# A lower bound from sets of anticommuting Pauli strings: one O–F σ bond and one lone pair of oxygen difluoride with its F1–O and O–F3 bonds stretched to 2.15 Å

Oxygen difluoride (F₂O, SMILES FOF, with its heavy atoms numbered from the left), with its F1–O and O–F3 bonds stretched from 1.37 to 2.15 Å. We keep 4 electrons in 3 atom-centred combinations of RHF/cc-pVDZ orbitals, and freeze the other 22. They are 1 = px(F1), 2 = p(F1→O), 3 = p(O→F1). Only the Coulomb integrals (pp|qq) and the larger exchange integrals (pq|pq) are kept, and the mean field of the others is included in h.

H = Σ h_pq E_pq + ½ Σ (pq|rs) (E_pq E_rs − δ_qr E_ps), where E_pq = a†_p↑ a_q↑ + a†_p↓ a_q↓. It is defined by these rounded integrals, in units of 10 millihartree, with h_pq = h_qp and (pq|rs) = (qp|rs) = (rs|pq). Any others are zero.
h11 = −272, h22 = −271, h33 = −154, h23 = −7
(11|11) = 93, (11|22) = 81, (11|33) = 26, (22|22) = 89, (22|33) = 29, (33|33) = 79
(12|12) = 5

Proved bounds are rounded outwards, and the gaps between them come from the printed numbers. Means, estimates and other approximate numbers below are rounded one at a time, so a list of them can miss its exact total in the last digit, and one that shows as zero may just be small. The bounds and gains that are used to compare choices come from unrounded coefficients, so a proof with rounded ones can differ from them. Choices that are combined are tuned again together, so their gains do not simply add.

The aim is to bound the lowest energy E with two up and two down electrons from below, mainly by using which terms of H anticommute.

## Pauli strings

Give each spin orbital a qubit, and write a string as its 3 up qubits, a dot and its 3 down qubits. The Jordan–Wigner mapping turns an occupation into (1 − Z)/2, and a hop a†_p a_q + a†_q a_p into (XZ…ZX + YZ…ZY)/2, running from p to q. With fixed numbers of up and down electrons, exchanging X and Y in a half that has an even number of each, as all of ours do, leaves a string's mean unchanged, and so does exchanging the two halves, in a ground state that is even or odd under reversing all spins. So we may add up the coefficients of such equivalent strings, and later use whichever of them is convenient. Then E is the mean, in that ground state, of
−498.25 + 121 ZII·III + 119 IZI·III + 59.5 IIZ·III + 38 ZZI·III + 13 ZIZ·III + 23.25 ZII·ZII + 40.5 ZII·IZI + 13 ZII·IIZ + 14.5 IZZ·III + 22.25 IZI·IZI + 14.5 IZI·IIZ + 19.75 IIZ·IIZ − 14 IXX·III + 5 XXI·XXI

Each string P has P² = 1, so 1 ± P = (1 ± P)²/2 is a square. Bounding every string by itself gives E ≥ −498.25 − 517.25 = −1015.5.

## A trial state

H is small enough to diagonalize numerically, so we use the ground state and its energy to choose a short trial state, allowing up to nine configurations and 36 determinants in all. For an upper bound, mix these configurations, where |2↑↓⟩ means a†_1↑ a†_1↓ a†_2↑ a†_3↓ acting on the vacuum, and so on:
φ1 = |2↑↓⟩ − |2↓↑⟩
φ2 = |220⟩
φ3 = |202⟩
The determinant |2↑↓⟩ has the energy −2·272 − 271 − 154 + 93 + 2·81 + 2·26 + 29 − 5 = −638. By the Slater–Condon rules, the lower triangle of ⟨φi|H + 638|φj⟩ is
φ1: 0
φ2: −14, 48
φ3: −14, 0, 62
Take ψ = 10 φ1 + 3 φ2 + 2 φ3. Then ⟨ψ|H + 638|ψ⟩ = −720 and ⟨ψ|ψ⟩ = 213, so E ≤ −638 − 720/213 ≤ −641.38.

## Using the numbers of electrons

A term c P wastes |c| + c ⟨P⟩, which we work out, like the later slacks and sums of squares, from unrounded means. In ψ, the strings with only Z waste about 361.7, and the others waste 12.4. But the numbers of electrons are fixed, so
M↑ = 1 + ZII·III + IZI·III + IIZ·III
is zero. So we can add ½ (M B + B M) for any B, which is the product M B without the pairs of strings that anticommute. Each string in B adds its coefficient to all its products with a single Z, so it can reduce several of them at once. We can also subtract a product (1 ± P)(1 ± P′) of commuting strings, which is a square, and wastes little if one factor nearly vanishes in ψ. We let B have a constant, each single Z and each hop with a nonzero (pq|rr), and allow every product in which P and P′ are single Z, or are ZZ that share a Z. We expect good multiples to cancel the strings whose signs are wrong for ψ, and to leave large ones with the right sign, as the next step will need those. To find the multiples, we don't use ψ, but look ahead, and tune them for a high bound together with sets of anticommuting strings of any size, with a small penalty on the products. We keep those multiples throughout, though others may suit single strings or pairs better. With multiples that were tuned numerically, together with anticommuting sets, adding
M↑ (−75 − 18.25 ZII·III − 19.75 IZI·III + 5.25 IIZ·III − 18.75 III·ZII − 21.75 III·IZI + 5.75 III·IIZ)
and subtracting
4.5(1 + ZII·III)(1 + III·ZII) + 0.5(1 + IZI·III)(1 + III·IZI) + 2.25(1 − IIZ·III)(1 − III·IIZ)
leaves the constant −613.25 and these strings.

| string | coefficient | mean in ψ |
| --- | --- | --- |
| IZI·III | 1.5 | −0.02 |
| IZI·IIZ | −1.5 | 0.88 |
| IIZ·IIZ | 23.25 | −0.88 |
| IXX·III | −14 | 0.47 |
| XXI·XXI | 5 | 0.00 |

The products waste about 0.2. Now the strings with only Z waste about 4.5 and the others 12.4, and bounding each by itself gives E ≥ −613.25 − 45.25 = −658.5.

## Pairs of anticommuting strings

Two strings anticommute when the number of places at which they have different letters, neither of them I, is odd. If all the strings in A = Σ c P anticommute with each other, their cross terms cancel and A² = Σ c². So for any r ≥ √(Σ c²), r + A ≥ (r + A)²/2r ≥ 0, and the whole set costs r in place of Σ |c|. We take r to be that root, rounded up. A small term x that joins a large term z then adds only about x²/2z. So we expect a string whose mean is small to do best with a partner that is large and already has the right sign. A large string can be divided among several sets, and it is best divided in proportion to the sizes of its partners.

Searching numerically through the six inequivalent pairs for the best bound, and then dropping any that add little, gives these.

| set | r | slack in ψ |
| --- | --- | --- |
| 23.25 IIZ·IIZ − 14 IXX·III | 27.14 | 0.16 |
| 1.5 IZI·III + 2.5 YYI·XXI | 2.92 | 2.88 |
| −1.5 IZI·IIZ + 2.5 YYI·XXI | 2.92 | 1.60 |

Hence E ≥ −613.25 − 27.14 − 2.92 − 2.92 = −646.23.

## Larger sets

The same square shows that the means of anticommuting strings obey the uncertainty relation Σ ⟨P⟩² ≤ 1. The bound above, with its best shares, would be reached if each string had the mean −c/r of its set, or ±1 outside any set. A larger set can help only if those means break the relation. Repeat the numerical search, with sets of any size. Its result includes two larger sets. The table has those. The last column is what each would add alone to the pairs' bound (computed, not proved).

| source | strings | means that reach the bound | their sum of squares | the same sum in ψ | gain |
| --- | --- | --- | --- | --- | --- |
| the search | IZI·III, IXX·III, YYI·XXI | −0.51, 0.52, −0.86 | 1.27 | 0.22 | 0.4 |
| the search | IZI·IIZ, IXX·III, YYI·XXI | 0.51, 0.52, −0.86 | 1.27 | 0.99 | 0.4 |

In full, that search gives these sets.

| set | r | slack in ψ |
| --- | --- | --- |
| 23.25 IIZ·IIZ − 11.2 IXX·III | 25.81 | 0.14 |
| 1.5 IZI·III − 1.4 IXX·III + 2.5 YYI·XXI | 3.24 | 2.55 |
| −1.5 IZI·IIZ − 1.4 IXX·III + 2.5 YYI·XXI | 3.24 | 1.27 |

Hence E ≥ −613.25 − 25.81 − 3.24 − 3.24 = −645.54.

## Result

So −645.54 ≤ E ≤ −641.38 is proved for this Hamiltonian. The window is 4.16 wide (about 42 millihartree). Diagonalizing in floating point gives E ≈ −641.41, which isn't part of the proof.

# The same method for one N–O σ bond and one lone pair of methoxyamine with its C–O–N–H7 dihedral at 0°

Methoxyamine (CH₅NO, SMILES CON), turned about its O–N bond so that the dihedral C–O–N–H7 is 0° (from 123°). Bond lengths in Å: O–N 1.43. We keep 4 electrons in 3 localized RHF/cc-pVDZ orbitals, and freeze the other 22. Filled in the mean field: 1 = σ(O–N), 2 = p(O). Empty: 3 = σ*(O–N). Only the repulsion integrals that round to at least 20 millihartree in size are kept, and the mean field of the others is included in h.

H = Σ h_pq E_pq + ½ Σ (pq|rs) (E_pq E_rs − δ_qr E_ps), where E_pq = a†_p↑ a_q↑ + a†_p↓ a_q↓. It is defined by these rounded integrals, in units of 10 millihartree, with h_pq = h_qp and (pq|rs) = (qp|rs) = (rs|pq). Any others are zero.
h11 = −277, h22 = −244, h33 = −183, h13 = −38
(11|11) = 76, (11|22) = 60, (11|33) = 70, (22|22) = 78, (22|33) = 56, (33|33) = 71
(12|12) = 4, (13|13) = 20, (23|23) = 3
(11|13) = 5, (22|13) = 18
(12|23) = 3

The aim is to bound the lowest energy E with two up and two down electrons from below, mainly by using which terms of H anticommute.

## Pauli strings

Give each spin orbital a qubit, and write a string as its 3 up qubits, a dot and its 3 down qubits. With fixed numbers of up and down electrons, exchanging X and Y in a half that has an even number of each, as all of ours do, leaves a string's mean unchanged, and so does exchanging the two halves, in a ground state that is even or odd under reversing all spins. So we may add up the coefficients of such equivalent strings, and later use whichever of them is convenient. Then E is the mean, in that ground state, of
−475.25 + 121 ZII·III + 92.5 IZI·III + 33 IIZ·III + 28 ZZI·III + 25 ZIZ·III + 19 ZII·ZII + 30 ZII·IZI + 35 ZII·IIZ + 26.5 IZZ·III + 19.5 IZI·IZI + 28 IZI·IIZ + 17.75 IIZ·IIZ − 15 XIX·III − 38 XZX·III − 5 XZX·ZII − 18 XZX·IZI + 4 XXI·XXI + 6 XXI·IXX + 20 XZX·XZX + 3 IXX·IXX

Bounding every string by itself gives E ≥ −475.25 − 584.25 = −1059.5.

## A trial state

H is small enough to diagonalize numerically, so we use the ground state and its energy to choose a short trial state, allowing up to nine configurations and 36 determinants in all. For an upper bound, mix these configurations, where |220⟩ means a†_1↑ a†_1↓ a†_2↑ a†_2↓ acting on the vacuum, and so on:
φ1 = |220⟩
φ2 = |022⟩
The determinant |220⟩ has the energy −2·277 − 2·244 + 76 + 78 + 4·60 − 2·4 = −656. By the Slater–Condon rules, the lower triangle of ⟨φi|H + 656|φj⟩ is
φ1: 0
φ2: 20, 169
Take ψ = 10 φ1 − φ2. Then ⟨ψ|H + 656|ψ⟩ = −231 and ⟨ψ|ψ⟩ = 101, so E ≤ −656 − 231/101 ≤ −658.28.

## Using the numbers of electrons

A term c P wastes |c| + c ⟨P⟩, which we work out, like the later slacks and sums of squares, from unrounded means. In ψ, the strings with only Z waste about 296.2, because they can't all take their best signs at once, and the others waste 105.0. But the numbers of electrons are fixed, so
M↑ = 1 + ZII·III + IZI·III + IIZ·III
is zero. So we can add ½ (M B + B M) for any B, which is the product M B without the pairs of strings that anticommute. With multiples that were tuned numerically, together with anticommuting sets, adding
M↑ (−19.5 − 15.5 ZII·III − 12.5 IZI·III − IIZ·III − 19 III·ZII − 12 III·IZI − 16 III·IIZ + 15 XZX·III + 6.25 III·XZX)
and subtracting
7.5(1 + IZI·III)(1 + III·IZI) + 1.75(1 − IIZ·III)(1 − III·IIZ)
leaves the constant −533 and these strings.

| string | coefficient | mean in ψ |
| --- | --- | --- |
| ZII·III | 67 | −0.98 |
| IZI·III | 33.5 | −1.00 |
| ZIZ·III | 8.5 | −1.00 |
| ZII·IZI | −1 | 0.98 |
| IZZ·III | 13 | −0.98 |
| XZX·III | −16.75 | 0.00 |
| XZX·ZII | 1.25 | 0.00 |
| XZX·IZI | −11.75 | 0.00 |
| XZX·IIZ | 6.25 | 0.00 |
| XXI·XXI | 4 | 0.00 |
| XXI·IXX | 6 | 0.00 |
| XZX·XZX | 20 | −0.20 |
| IXX·IXX | 3 | 0.00 |

The products waste about 0.1. Now the strings with only Z waste about 1.6 and the others 65.0, and bounding each by itself gives E ≥ −533 − 192 = −725.

## Pairs of anticommuting strings

Searching numerically through the 52 inequivalent pairs for the best bound, and then dropping any that add little, gives these.

| set | r | slack in ψ |
| --- | --- | --- |
| 23.9 ZII·III − 16.75 XZX·III | 29.19 | 5.76 |
| 1.8 ZII·III + 1.25 XZX·ZII | 2.2 | 0.44 |
| 16.8 ZII·III − 11.75 XZX·IZI | 20.51 | 4.04 |
| 8.9 ZII·III + 6.25 XZX·IIZ | 10.88 | 2.16 |
| 13.4 IZI·III + 4 XXI·XXI | 13.99 | 0.59 |
| 20.1 IZI·III + 6 XXI·IYY | 20.98 | 0.88 |
| 15.6 ZII·III + 10.9 XZX·XZX | 19.04 | 1.59 |
| 13 IZZ·III + 9.1 XZX·XZX | 15.87 | 1.33 |
| 8.5 ZIZ·III + 3 IYY·IXX | 9.02 | 0.52 |

That leaves, outside any set,
−ZII·IZI
whose sizes add up to 1, with a slack of about 0.02 in ψ.
Hence E ≥ −533 − 29.19 − 2.2 − 20.51 − 10.88 − 13.99 − 20.98 − 19.04 − 15.87 − 9.02 − 1 = −675.68.

## Larger sets

Repeat the numerical search, with sets of any size. Its result includes six larger sets. The table has the three with the largest r, and for comparison four random sets, cut to their three largest strings. The last column is what each would add alone to the pairs' bound (computed, not proved).

| source | strings | means that reach the bound | their sum of squares | the same sum in ψ | gain |
| --- | --- | --- | --- | --- | --- |
| the search | ZII·III, XZX·IIZ, XXI·XXI, YYI·IYY, XZX·YZY | −0.82, −0.57, −0.29, −0.29, −0.57 | 1.49 | 1.00 | 3.5 |
| the search | ZII·III, XZX·III, XXI·XXI, XXI·IYY | −0.82, 0.57, −0.29, −0.29 | 1.16 | 0.96 | 0.9 |
| the search | IZZ·III, XZX·IZI, YYI·XXI, YYI·IYY | −0.82, 0.57, −0.29, −0.29 | 1.16 | 0.96 | 0.7 |
| random | XZX·III, XXI·YYI, IXX·IXX | 0.57, −0.29, −0.33 | 0.52 | 0.00 | 0.0 |
| random | XZX·IZI, IIZ·XZX, YYI·XXI | 0.57, −0.57, −0.29 | 0.74 | 0.00 | 0.0 |
| random | XZX·IZI, IIZ·XZX, YYI·IXX | 0.57, −0.57, −0.29 | 0.74 | 0.00 | 0.0 |
| random | XZX·IZI, IYY·XXI, IYY·IYY | 0.57, −0.29, −0.33 | 0.52 | 0.00 | 0.0 |

In full, that search gives these sets.

| set | r | slack in ψ |
| --- | --- | --- |
| 26.9 ZII·III − 16.75 XZX·III + 1.2 XXI·XXI + 1.7 XXI·IYY | 31.76 | 5.39 |
| 5.9 ZII·III − 3.6 XZX·IZI + 0.3 YYI·XXI + 0.4 YYI·IYY | 6.93 | 1.15 |
| 13 IZZ·III − 8.15 XZX·IZI + 0.6 YYI·XXI + 0.8 YYI·IYY | 15.38 | 2.64 |
| 5.7 ZII·III + 1.25 XZX·ZII + 0.3 YYI·XXI + 0.4 XXI·IYY + 3.3 XZX·XZX | 6.73 | 0.49 |
| 28.5 ZII·III + 6.25 XZX·IIZ + 1.3 XXI·XXI + 1.7 YYI·IYY + 16.7 XZX·YZY | 33.69 | 2.45 |
| 8.5 ZIZ·III + 0.3 XXI·XXI + 0.5 XXI·IYY + 0.5 IYY·YYI + 3 IYY·IXX | 9.05 | 0.55 |

That leaves, outside any set,
33.5 IZI·III − ZII·IZI
whose sizes add up to 34.5, with a slack of about 0.02 in ψ.
Hence E ≥ −533 − 31.76 − 6.93 − 15.38 − 6.73 − 33.69 − 9.05 − 34.5 = −671.04.

## Result

So −671.04 ≤ E ≤ −658.28 is proved for this Hamiltonian. The window is 12.76 wide (about 128 millihartree). Diagonalizing in floating point gives E ≈ −658.39, which isn't part of the proof.

# The same method for one B–N π bond and one unpaired electron of the radical N[B]S

The radical BH₃NS (SMILES N[B]S). Bond lengths in Å: N–B 1.38. We keep 3 electrons in 3 localized ROHF/6-31G orbitals of the doublet, and freeze the other 28. Filled in the mean field: 1 = π(N–B). Half filled: 2 = sp(B). Empty: 3 = π*(N–B). Only the repulsion integrals that round to at least 20 millihartree in size are kept, and the mean field of the others is included in h.

H = Σ h_pq E_pq + ½ Σ (pq|rs) (E_pq E_rs − δ_qr E_ps), where E_pq = a†_p↑ a_q↑ + a†_p↓ a_q↓. It is defined by these rounded integrals, in units of 10 millihartree, with h_pq = h_qp and (pq|rs) = (qp|rs) = (rs|pq). Any others are zero.
h11 = −134, h22 = −95, h33 = −84, h13 = −6
(11|11) = 58, (11|22) = 30, (11|33) = 38, (22|22) = 51, (22|33) = 41, (33|33) = 45
(13|13) = 7, (23|23) = 4
(11|13) = 11, (22|13) = −5, (33|13) = −2

The aim is to bound the lowest energy E with two up and one down electron from below, mainly by using which terms of H anticommute.

## Pauli strings

Give each spin orbital a qubit, and write a string as its 3 up qubits, a dot and its 3 down qubits. With fixed numbers of up and down electrons, exchanging X and Y in a half that has an even number of each, as all of ours do, leaves a string's mean unchanged. So we may add up the coefficients of such equivalent strings, and later use whichever of them is convenient. Then E is the mean, in the ground state, of
−171 + 20.25 ZII·III + 0.25 IZI·III − 6 IIZ·III + 20.25 III·ZII + 0.25 III·IZI − 6 III·IIZ + 7.5 ZZI·III + 7.75 ZIZ·III + 14.5 ZII·ZII + 7.5 ZII·IZI + 9.5 ZII·IIZ + 9.25 IZZ·III + 7.5 IZI·ZII + 12.75 IZI·IZI + 10.25 IZI·IIZ + 9.5 IIZ·ZII + 10.25 IIZ·IZI + 11.25 IIZ·IIZ + 7.5 III·ZZI + 7.75 III·ZIZ + 9.25 III·IZZ + 2.5 XIX·III − 6.5 XZX·III − 5.5 XZX·ZII + 2.5 XZX·IZI + XZX·IIZ + 2.5 III·XIX − 6.5 III·XZX − 5.5 ZII·XZX + 2.5 IZI·XZX + IIZ·XZX + 7 XZX·XZX + 4 IXX·IXX

Bounding every string by itself gives E ≥ −171 − 242 = −413.

## A trial state

H is small enough to diagonalize numerically, so we use the ground state and its energy to choose a short trial state, allowing up to nine configurations and 36 determinants in all. For an upper bound, mix these configurations, where |2↑0⟩ means a†_1↑ a†_1↓ a†_2↑ acting on the vacuum, and so on:
φ1 = |2↑0⟩
φ2 = |0↑2⟩
The determinant |2↑0⟩ has the energy −2·134 − 95 + 58 + 2·30 = −245. By the Slater–Condon rules, the lower triangle of ⟨φi|H + 245|φj⟩ is
φ1: 0
φ2: 7, 105
Take ψ = 20 φ1 − φ2. Then ⟨ψ|H + 245|ψ⟩ = −175 and ⟨ψ|ψ⟩ = 401, so E ≤ −245 − 175/401 ≤ −245.43.

## Using the numbers of electrons

A term c P wastes |c| + c ⟨P⟩, which we work out, like the later slacks and sums of squares, from unrounded means. In ψ, the strings with only Z waste about 121.3, because they can't all take their best signs at once, and the others waste 46.3. But the numbers of electrons are fixed, so
M↑ = 1 + ZII·III + IZI·III + IIZ·III
M↓ = −1 + III·ZII + III·IZI + III·IIZ
are zero. So we can add ½ (M B + B M) for any B, which is the product M B without the pairs of strings that anticommute. With multiples that were tuned numerically, together with anticommuting sets, adding
M↑ (−0.25 − 7.25 ZII·III − 1.5 IZI·III − 0.5 IIZ·III − 7 III·ZII − 7.75 III·IZI − 8.75 III·IIZ) + M↓ (−4.75 + 0.25 ZII·III − 1.5 IZI·III − 2.5 IIZ·III + 0.75 III·ZII − 8.25 III·IZI − III·IIZ − 2.5 XZX·III − 2.5 III·XZX)
and subtracting
7.75(1 + ZII·III)(1 + III·ZII)
leaves the constant −192 and these strings.

| string | coefficient | mean in ψ |
| --- | --- | --- |
| ZII·III | 4.75 | −1.00 |
| IIZ·III | −4.25 | 1.00 |
| III·IZI | −4 | 1.00 |
| III·IIZ | −18.5 | 1.00 |
| ZZI·III | −1.25 | 1.00 |
| ZII·IIZ | 1 | −1.00 |
| IZZ·III | 7.25 | −1.00 |
| IZI·ZII | −1 | 1.00 |
| IZI·IZI | 3.5 | −1.00 |
| III·ZIZ | 7.5 | −1.00 |
| XIX·III | 2.5 | 0.00 |
| XZX·III | −4 | 0.00 |
| XZX·ZII | −8 | 0.00 |
| XZX·IIZ | −1.5 | 0.00 |
| III·XZX | −4 | 0.00 |
| ZII·XZX | −5.5 | 0.00 |
| IZI·XZX | 2.5 | 0.00 |
| IIZ·XZX | 1 | 0.00 |
| XZX·XZX | 7 | −0.10 |
| IXX·IXX | 4 | 0.00 |

The product wastes about 0.1. Now the strings with only Z waste about 0.2 and the others 39.3, and bounding each by itself gives E ≥ −192 − 93 = −285.

## Pairs of anticommuting strings

Searching numerically through the 66 inequivalent pairs for the best bound, and then dropping any that add little, gives these.

| set | r | slack in ψ |
| --- | --- | --- |
| −2.65 IIZ·III + 2.5 XIX·III | 3.65 | 1.01 |
| 4.35 IZZ·III − 4 XZX·III | 5.91 | 1.58 |
| 4.75 ZII·III − 4.4 XZX·ZII | 6.48 | 1.75 |
| ZII·IIZ − 0.9 XZX·ZII | 1.35 | 0.35 |
| 2.9 IZZ·III − 2.7 XZX·ZII | 3.97 | 1.08 |
| −1.6 IIZ·III − 1.5 XZX·IIZ | 2.2 | 0.61 |
| −4.4 III·IIZ − 4 III·XZX | 5.95 | 1.57 |
| −6 III·IIZ − 5.5 ZII·XZX | 8.14 | 2.17 |
| −2.7 III·IIZ + 2.5 IZI·XZX | 3.68 | 0.99 |
| −5.4 III·IIZ + 5 XZX·XZX | 7.36 | 1.49 |
| −1.25 ZZI·III + 1.1 XZX·XZX | 1.67 | 0.32 |
| −IZI·ZII + 0.9 XZX·XZX | 1.35 | 0.27 |
| −4 III·IZI + 1.4 IXX·IXX | 4.24 | 0.24 |
| 7.5 III·ZIZ + 2.6 IXX·IXX | 7.94 | 0.44 |

That leaves, outside any set,
3.5 IZI·IZI + IIZ·XZX
whose sizes add up to 4.5, with a slack of about 1.00 in ψ.
Hence E ≥ −192 − 3.65 − 5.91 − 6.48 − 1.35 − 3.97 − 2.2 − 5.95 − 8.14 − 3.68 − 7.36 − 1.67 − 1.35 − 4.24 − 7.94 − 4.5 = −260.39.

## Larger sets

Repeat the numerical search, with sets of any size. Its result includes seven larger sets. The table has the three with the largest r, and for comparison four random sets, cut to their three largest strings. The last column is what each would add alone to the pairs' bound (computed, not proved).

| source | strings | means that reach the bound | their sum of squares | the same sum in ψ | gain |
| --- | --- | --- | --- | --- | --- |
| the search | III·IIZ, ZII·XZX, XZX·XZX, IYY·IXX | 0.74, 0.68, −0.68, −0.33 | 1.56 | 1.00 | 2.4 |
| the search | III·IIZ, III·XZX, IXX·IXX | 0.74, 0.68, −0.33 | 1.11 | 0.99 | 0.2 |
| the search | ZII·III, XZX·ZII, XZX·XZX | −0.73, 0.68, −0.68 | 1.46 | 1.00 | 1.5 |
| random | IIZ·III, XIX·III, IYY·IXX | 0.73, −0.69, −0.33 | 1.11 | 0.99 | 0.2 |
| random | ZZI·III, XZX·III, IXX·IXX | 0.74, 0.68, −0.33 | 1.11 | 0.99 | 0.1 |
| random | IZZ·III, XZX·IIZ, XZX·XZX | −0.73, 0.69, −0.68 | 1.47 | 1.00 | 0.4 |
| random | IZI·ZII, IZI·XZX, IXX·IYY | 0.74, −0.68, −0.33 | 1.11 | 0.99 | 0.1 |

In full, that search gives these sets.

| set | r | slack in ψ |
| --- | --- | --- |
| 1.9 IZZ·III + 1.4 XIX·III | 2.37 | 0.48 |
| 5.35 IZZ·III − 4 XZX·III | 6.69 | 1.37 |
| 4.75 ZII·III − 4.2 XZX·ZII + 1.8 XZX·XZX | 6.6 | 1.69 |
| −5.8 III·IIZ − 4 III·XZX + 0.9 IXX·IXX | 7.11 | 1.34 |
| −3.6 III·IIZ + 2.5 IZI·XZX + 0.5 IXX·IYY | 4.42 | 0.84 |
| −4.25 IIZ·III − 3.8 XZX·ZII + 1.6 XZX·XZX + 0.7 IXX·IYY | 5.97 | 1.58 |
| −1.25 ZZI·III − 1.5 XZX·IIZ + 0.6 XZX·XZX + 0.3 IYY·IXX | 2.07 | 0.77 |
| −9.1 III·IIZ − 5.5 ZII·XZX + 3 XZX·XZX + 1.4 IYY·IXX | 11.14 | 1.79 |
| ZII·IIZ + 1.1 XIX·III + IIZ·XZX + 0.2 IYY·IYY | 1.81 | 0.81 |

That leaves, outside any set,
−4 III·IZI − IZI·ZII + 3.5 IZI·IZI + 7.5 III·ZIZ
whose sizes add up to 16, with a slack of about 0.00 in ψ.
Hence E ≥ −192 − 2.37 − 6.69 − 6.6 − 7.11 − 4.42 − 5.97 − 2.07 − 11.14 − 1.81 − 16 = −256.18.

## Result

So −256.18 ≤ E ≤ −245.43 is proved for this Hamiltonian. The window is 10.75 wide (about 108 millihartree). Diagonalizing in floating point gives E ≈ −245.50, which isn't part of the proof.

# The same method for one C–H σ bond and one Si–C π bond of the molecule C=[SiH]CN

The molecule C₂H₇NSi (SMILES C=[SiH]CN, with its heavy atoms numbered from the left). Bond lengths in Å: C1–Si 1.75; C1–H6 1.08. We keep 4 electrons in 4 atom-centred combinations of RHF/6-31G* orbitals, and freeze the other 36. They are 1 = sp(C1→H6), 2 = s(H6), 3 = p(C1), 4 = p(Si). Only the Coulomb integrals (pp|qq) and the larger exchange integrals (pq|pq) are kept, and the mean field of the others is included in h.

H = Σ h_pq E_pq + ½ Σ (pq|rs) (E_pq E_rs − δ_qr E_ps), where E_pq = a†_p↑ a_q↑ + a†_p↓ a_q↓. It is defined by these rounded integrals, in units of 5 millihartree, with h_pq = h_qp and (pq|rs) = (qp|rs) = (rs|pq). Any others are zero.
h11 = −366, h22 = −287, h33 = −322, h44 = −187, h12 = −84, h34 = −20
(11|11) = 160, (11|22) = 100, (11|33) = 117, (11|44) = 50, (22|22) = 164, (22|33) = 74, (22|44) = 38, (33|33) = 114, (33|44) = 52, (44|44) = 75
(13|13) = 12

The aim is to bound the lowest energy E with two up and two down electrons from below, mainly by using which terms of H anticommute.

## Pauli strings

Give each spin orbital a qubit, and write a string as its 4 up qubits, a dot and its 4 down qubits. With fixed numbers of up and down electrons, exchanging X and Y in a half that has an even number of each, as all of ours do, leaves a string's mean unchanged, and so does exchanging the two halves, in a ground state that is even or odd under reversing all spins. So we may add up the coefficients of such equivalent strings, and later use whichever of them is convenient. Then E is the mean, in that ground state, of
−608.75 + 25 ZIII·IIII − 7 IZII·IIII + 28 IIZI·IIII + 9.5 IIIZ·IIII + 50 ZZII·IIII + 52.5 ZIZI·IIII + 25 ZIIZ·IIII + 40 ZIII·ZIII + 50 ZIII·IZII + 58.5 ZIII·IIZI + 25 ZIII·IIIZ + 37 IZZI·IIII + 19 IZIZ·IIII + 41 IZII·IZII + 37 IZII·IIZI + 19 IZII·IIIZ + 26 IIZZ·IIII + 28.5 IIZI·IIZI + 26 IIZI·IIIZ + 18.75 IIIZ·IIIZ − 168 XXII·IIII − 40 IIXX·IIII + 12 XZXI·XZXI

Bounding every string by itself gives E ≥ −608.75 − 842.75 = −1451.5.

## A trial state

H is small enough to diagonalize numerically, so we use the ground state and its energy to choose a short trial state, allowing up to nine configurations and 36 determinants in all. For an upper bound, mix these configurations, where |20↑↓⟩ means a†_1↑ a†_1↓ a†_3↑ a†_4↓ acting on the vacuum, and so on:
φ1 = |↑↓↑↓⟩ − |↑↓↓↑⟩ − |↓↑↑↓⟩ + |↓↑↓↑⟩
φ2 = |20↑↓⟩ − |20↓↑⟩
φ3 = |02↑↓⟩ − |02↓↑⟩
φ4 = |↑↓20⟩ − |↓↑20⟩
φ5 = |2020⟩
φ6 = |0220⟩
φ7 = |↑↓02⟩ − |↓↑02⟩
φ8 = |2002⟩
φ9 = |0202⟩
The determinant |↑↓↑↓⟩ has the energy −366 − 287 − 322 − 187 + 100 + 117 + 50 + 74 + 38 + 52 − 12 = −743. By the Slater–Condon rules, the lower triangle of ⟨φi|H + 743|φj⟩ is
φ1: 24
φ2: −336, 72
φ3: −336, 0, 200
φ4: −80, 0, 0, 60
φ5: 0, −40, 0, −168, 85
φ6: 0, 0, −40, −168, 0, 99
φ7: −80, 0, 0, 0, 0, 0, 134
φ8: 0, −40, 0, 0, 0, 0, −168, 72
φ9: 0, 0, −40, 0, 0, 0, −168, 0, 186
Take ψ = 50 φ1 + 49 φ2 + 36 φ3 + 39 φ4 + 35 φ5 + 31 φ6 + 24 φ7 + 26 φ8 + 16 φ9. Then ⟨ψ|H + 743|ψ⟩ = −3981964 and ⟨ψ|ψ⟩ = 24706, so E ≤ −743 − 3981964/24706 ≤ −904.17.

## Using the numbers of electrons

A term c P wastes |c| + c ⟨P⟩, which we work out, like the later slacks and sums of squares, from unrounded means. In ψ, the strings with only Z waste about 527.2, because they can't all take their best signs at once, and the others waste 20.1. But the numbers of electrons are fixed, so
M↑ = ZIII·IIII + IZII·IIII + IIZI·IIII + IIIZ·IIII
is zero. So we can add ½ (M B + B M) for any B, which is the product M B without the pairs of strings that anticommute. With multiples that were tuned numerically, together with anticommuting sets, adding
M↑ (−12.75 − 30.5 ZIII·IIII − 15 IZII·IIII − 22 IIZI·IIII − 4 IIIZ·IIII − 36.5 IIII·ZIII − 15 IIII·IZII − 22 IIII·IIZI − 4 IIII·IIIZ)
and subtracting
9.25(1 − IZII·IIII)(1 − IIII·IZII) + 6.5(1 + IIZI·IIII)(1 + IIII·IIZI) + 1.75(1 − IIIZ·IIII)(1 − IIII·IIIZ)
leaves the constant −697.75 and these strings.

| string | coefficient | mean in ψ |
| --- | --- | --- |
| ZIII·IIII | 12.25 | −0.12 |
| IZII·IIII | −1.25 | 0.12 |
| IIZI·IIII | 2.25 | −0.13 |
| IIIZ·IIII | 0.25 | 0.13 |
| ZZII·IIII | 4.5 | −1.00 |
| ZIIZ·IIII | −9.5 | 0.01 |
| ZIII·ZIII | 3.5 | −0.15 |
| ZIII·IZII | −1.5 | 0.15 |
| ZIII·IIIZ | −15.5 | 0.01 |
| IZII·IZII | 16.75 | −0.15 |
| IIIZ·IIIZ | 13 | −0.41 |
| XXII·IIII | −168 | 0.98 |
| IIXX·IIII | −40 | 0.89 |
| XZXI·XZXI | 12 | 0.00 |

The products waste about 8.5. Now the strings with only Z waste about 65.2 and the others 20.1, and bounding each by itself gives E ≥ −697.75 − 300.25 = −998.

## Pairs of anticommuting strings

Searching numerically through the 20 inequivalent pairs for the best bound, and then dropping any that add little, gives these.

| set | r | slack in ψ |
| --- | --- | --- |
| 12.25 ZIII·IIII − 30.2 XXII·IIII | 32.59 | 1.62 |
| −9.5 ZIIZ·IIII − 23.4 XXII·IIII | 25.26 | 2.31 |
| 3.5 ZIII·ZIII − 8.6 XXII·IIII | 9.29 | 0.36 |
| −1.5 ZIII·IZII − 3.7 XXII·IIII | 4 | 0.16 |
| −14.5 ZIII·IIIZ − 35.8 XXII·IIII | 38.63 | 3.52 |
| 16.75 IZII·IZII − 41.2 XXII·IIII | 44.48 | 1.69 |
| 2.25 IIZI·IIII − 5.5 IIXX·IIII | 5.95 | 0.77 |
| 13 IIIZ·IIIZ − 32.1 IIXX·IIII | 34.64 | 0.80 |
| −ZIII·IIIZ − 2.4 IIII·IIXX | 2.6 | 0.46 |
| 4.5 ZZII·IIII + 1.8 XZXI·XZXI | 4.85 | 0.35 |
| −25.1 XXII·IIII + 10.2 XZXI·XZXI | 27.1 | 2.55 |

That leaves, outside any set,
−1.25 IZII·IIII + 0.25 IIIZ·IIII
whose sizes add up to 1.5, with a slack of about 1.39 in ψ.
Hence E ≥ −697.75 − 32.59 − 25.26 − 9.29 − 4 − 38.63 − 44.48 − 5.95 − 34.64 − 2.6 − 4.85 − 27.1 − 1.5 = −928.64.

## Larger sets

Repeat the numerical search, with sets of any size. Its result includes five larger sets. The table has the three with the largest r, and for comparison four random sets, cut to their three largest strings. The last column is what each would add alone to the pairs' bound (computed, not proved).

| source | strings | means that reach the bound | their sum of squares | the same sum in ψ | gain |
| --- | --- | --- | --- | --- | --- |
| the search | ZIII·IIIZ, XXII·IIII, XZXI·XZXI | 0.38, 0.93, −0.38 | 1.14 | 0.96 | 2.7 |
| the search | ZIII·IIII, XXII·IIII, XZXI·XZXI | −0.38, 0.93, −0.38 | 1.14 | 0.97 | 2.4 |
| the search | ZIIZ·IIII, XXII·IIII, XZXI·XZXI | 0.38, 0.93, −0.38 | 1.14 | 0.96 | 2.1 |
| random | IIZI·IIII, IIXX·IIII, YZYI·XZXI | −0.38, 0.93, −0.38 | 1.14 | 0.81 | 0.6 |
| random | ZIIZ·IIII, IIXX·IIII, YZYI·XZXI | 0.38, 0.93, −0.38 | 1.14 | 0.79 | 0.6 |
| random | ZIII·IZII, XXII·IIII, XZXI·XZXI | 0.38, 0.93, −0.38 | 1.14 | 0.98 | 0.5 |
| random | ZIII·IIIZ, IIII·IIXX, XZXI·YZYI | 0.38, 0.93, −0.38 | 1.14 | 0.79 | 0.6 |

In full, that search gives these sets.

| set | r | slack in ψ |
| --- | --- | --- |
| −1.25 IZII·IIII − 3.4 XXII·IIII | 3.63 | 0.16 |
| 3.5 ZIII·ZIII − 9.5 XXII·IIII | 10.13 | 0.32 |
| 16.75 IZII·IZII − 45.4 XXII·IIII | 48.4 | 1.50 |
| 13 IIIZ·IIIZ − 33.9 IIXX·IIII | 36.31 | 0.87 |
| 12.25 ZIII·IIII − 34.7 XXII·IIII + 3.6 XZXI·XZXI | 36.98 | 1.61 |
| −9.5 ZIIZ·IIII − 26.9 XXII·IIII + 2.8 XZXI·XZXI | 28.67 | 2.30 |
| −1.5 ZIII·IZII − 4.2 XXII·IIII + 0.4 XZXI·XZXI | 4.48 | 0.15 |
| −15.5 ZIII·IIIZ − 43.9 XXII·IIII + 4.6 XZXI·XZXI | 46.79 | 3.76 |
| 2.25 IIZI·IIII − 6.1 IIXX·IIII + 0.6 YZYI·XZXI | 6.53 | 0.82 |

That leaves, outside any set,
0.25 IIIZ·IIII + 4.5 ZZII·IIII
whose sizes add up to 4.75, with a slack of about 0.28 in ψ.
Hence E ≥ −697.75 − 3.63 − 10.13 − 48.4 − 36.31 − 36.98 − 28.67 − 4.48 − 46.79 − 6.53 − 4.75 = −924.42.

## Result

So −924.42 ≤ E ≤ −904.17 is proved for this Hamiltonian. The window is 20.25 wide (about 101 millihartree). Diagonalizing in floating point gives E ≈ −904.46, which isn't part of the proof.